Local energies of the spin-(1, ½) XXZ chain with single-ion anisotropy

Each cell n ∈ ℤ has spins aₙ and bₙ of lengths 1 and ½ (ħ = 1), and

H = Σₙ [aˣₙbˣₙ + aʸₙbʸₙ + bˣₙaˣₙ₊₁ + bʸₙaʸₙ₊₁ + 2 [aᶻₙbᶻₙ + bᶻₙaᶻₙ₊₁ + (aᶻₙ)²]].

Bound the ground-state energy per cell, e, by Barta's inequality with Jastrow functions.

Bounds are rounded outwards (lower ones down, upper ones and ⟨H⟩ up), but values after ≈ are rounded to the nearest. Gaps come from the printed bounds.

Turning every aₙ by π about z leaves no positive off-diagonal element. The ground state is then nonnegative, so for any ψ > 0, e is an average of the local energy Hψ/ψ per cell over configurations, and at least its minimum. For spins of length s and z component m, put ψ = φ Π √binomial(2s, s + m). A step from m to m ± 1 then contributes s ∓ m in place of a square root. A pattern lists the sites in the order a₁, b₁, a₂, … and repeats. In patterns, +, 0 and − are m = 1, 0 and −1.

For φ = 1 the local energy is 4 on +↑, −2 on +↓, −1 on 0↑, 1 on +↑+↓ and −1.5 on +↓0↓, and a search of all patterns finds nothing lower than −2.

For φ = Πₙ u^((aᶻₙ)²), lowering aᶻₙ and raising bᶻₙ multiplies φ by u^(−2aᶻₙ + 1); lowering bᶻₙ and raising aᶻₙ₊₁, by u^(2aᶻₙ₊₁ + 1) (with the values before the move).

pattern | local energy | at u = 7/5
+↑ | 4 | 4.0000
+↓ | −2u⁻¹ | −1.4286
0↑ | −u | −1.4000
+↑+↓ | 2 − u⁻¹ | 1.2857
+↓0↓ | −u⁻¹ − 0.5u | −1.4143

Each piece of the local energy depends on at most two consecutive spins, so a configuration is a path through overlapping words, and the lowest is a cycle. The table shows a few, including the lowest from a search of them all, the pattern +↓, so e ≥ −10/7 ≈ −1.4286.

For φ = Πₙ u^((aᶻₙ)²) v^(2 (aᶻₙbᶻₙ + bᶻₙaᶻₙ₊₁)), lowering aᶻₙ and raising bᶻₙ multiplies φ by u^(−2aᶻₙ + 1) v^(−2bᶻₙ₋₁ + 2aᶻₙ + 2aᶻₙ₊₁ − 1); lowering bᶻₙ and raising aᶻₙ₊₁, by u^(2aᶻₙ₊₁ + 1) v^(−2aᶻₙ − 2aᶻₙ₊₁ + 2bᶻₙ₊₁ − 1).

pattern | local energy | at u = 8/13, v = 8/11
+↑ | 4 | 4.0000
+↓ | −2u⁻¹v⁴ | −0.9092
0↑ | −u | −0.6154
+↑+↓ | 2 − u⁻¹v² | 1.1405
+↑−↓ | 2 − u⁻¹v⁻² | −1.0723
0↑0↓ | −uv⁻² | −1.1635
+↓0↑−↑0↓ | −u⁻¹v² − 0.5u | −1.1672

With words of four spins, the search finds no cycle below the pattern +↓0↑−↑0↓, so e ≥ −1836/1573 ≈ −1.1672.

For φ = Πₙ u^((aᶻₙ)²) v^(2 (aᶻₙbᶻₙ + bᶻₙaᶻₙ₊₁)) w^(aᶻₙaᶻₙ₊₁) t^(2 bᶻₙbᶻₙ₊₁), lowering aᶻₙ and raising bᶻₙ multiplies φ by u^(−2aᶻₙ + 1) v^(−2bᶻₙ₋₁ + 2aᶻₙ + 2aᶻₙ₊₁ − 1) w^(−aᶻₙ₋₁ − aᶻₙ₊₁) t^(2bᶻₙ₋₁ + 2bᶻₙ₊₁); lowering bᶻₙ and raising aᶻₙ₊₁, by u^(2aᶻₙ₊₁ + 1) v^(−2aᶻₙ − 2aᶻₙ₊₁ + 2bᶻₙ₊₁ − 1) w^(aᶻₙ + aᶻₙ₊₂) t^(−2bᶻₙ₋₁ − 2bᶻₙ₊₁).

pattern | local energy | at u = 9/13, v = 9/13, w = 15/13, t = 13/15
+↑ | 4 | 4.0000
+↓ | −2u⁻¹v⁴w⁻²t⁻² | −0.6636
0↑ | −ut⁻² | −0.9217
+↑+↓ | 2 − u⁻¹v²w⁻²t² | 1.6094
+↑−↓ | 2 − u⁻¹v⁻²w²t² | −1.0137
+↓0↓ | −u⁻¹v²t⁻² − 0.5uv²w⁻²t⁻² | −1.08762
0↑0↓ | −uv⁻²t² | −1.0849
+↓0↑0↓ | −(2/3)u⁻¹v² − (1/3)(uv⁻²wt² + uw⁻¹) | −1.0788
+↓0↑0↑0↓ | −0.5u⁻¹v² − 0.25(uv⁻²w + uw⁻¹ + u) | −1.0859

With words of six spins, the search finds no cycle below the pattern +↓0↓, so e ≥ −1.0877.

A matrix-product state of bond dimension 32 gives e ≤ −0.947. Each row below optimizes one factor for every product of z components of its type and of even degree. Distances count places in the order above. The factors printed above were simplified, so a row of the same type can do better. A gap is the distance to −0.947 as a fraction of that bound's depth below the infinite-temperature energy of 4/3.

products | factors | e ≥ | gap | some lowest patterns | ⟨H⟩ in ψ | time
one site | 1 | −1.415 | 21% | 0↓, −↑ | 0.391 | 0.01 s
pairs, distance ≤ 1 | 3 | −1.164 | 9.5% | +↑−↓, +↓−↑, 0↑0↓ | −0.768 | 0.01 s
pairs, distance ≤ 2 | 5 | −1.085 | 6.1% | +↑−↓, +↓0↓, +↓−↑ | −0.724 | 0.01 s
pairs, distance ≤ 3 | 7 | −1.021 | 3.2% | 0↑0↓, +↓0↑−↑0↓, +↓0↑−↑0↑0↓0↓ | −0.880 | 0.03 s
pairs, distance ≤ 4 | 9 | −1.005 | 2.5% | 0↑0↓, +↑+↑−↓−↓, +↑+↓−↓−↑ | −0.899 | 0.1 s
degree ≤ 4, distance ≤ 2 | 9 | −1.085 | 6.1% | +↑−↓, +↓−↑, 0↑0↓ | −0.472 | 0.07 s
degree ≤ 4, distance ≤ 3 | 19 | −1.009 | 2.7% | +↑+↓, +↑−↑, 0↑0↓ | −0.833 | 0.3 s

So local energies and that state give −1.005 ≤ e ≤ −0.947. The lower bound comes from the optimized factors of the row “pairs, distance ≤ 4”, by a separate certificate that is not printed. For comparison, locally translation-invariant density matrices on seven spins give e ≥ −0.979 (1 s), a gap of 0.032, which is 1.8 times narrower than the 0.058 of local energies. Altogether, with those density matrices, −0.979 ≤ e ≤ −0.947.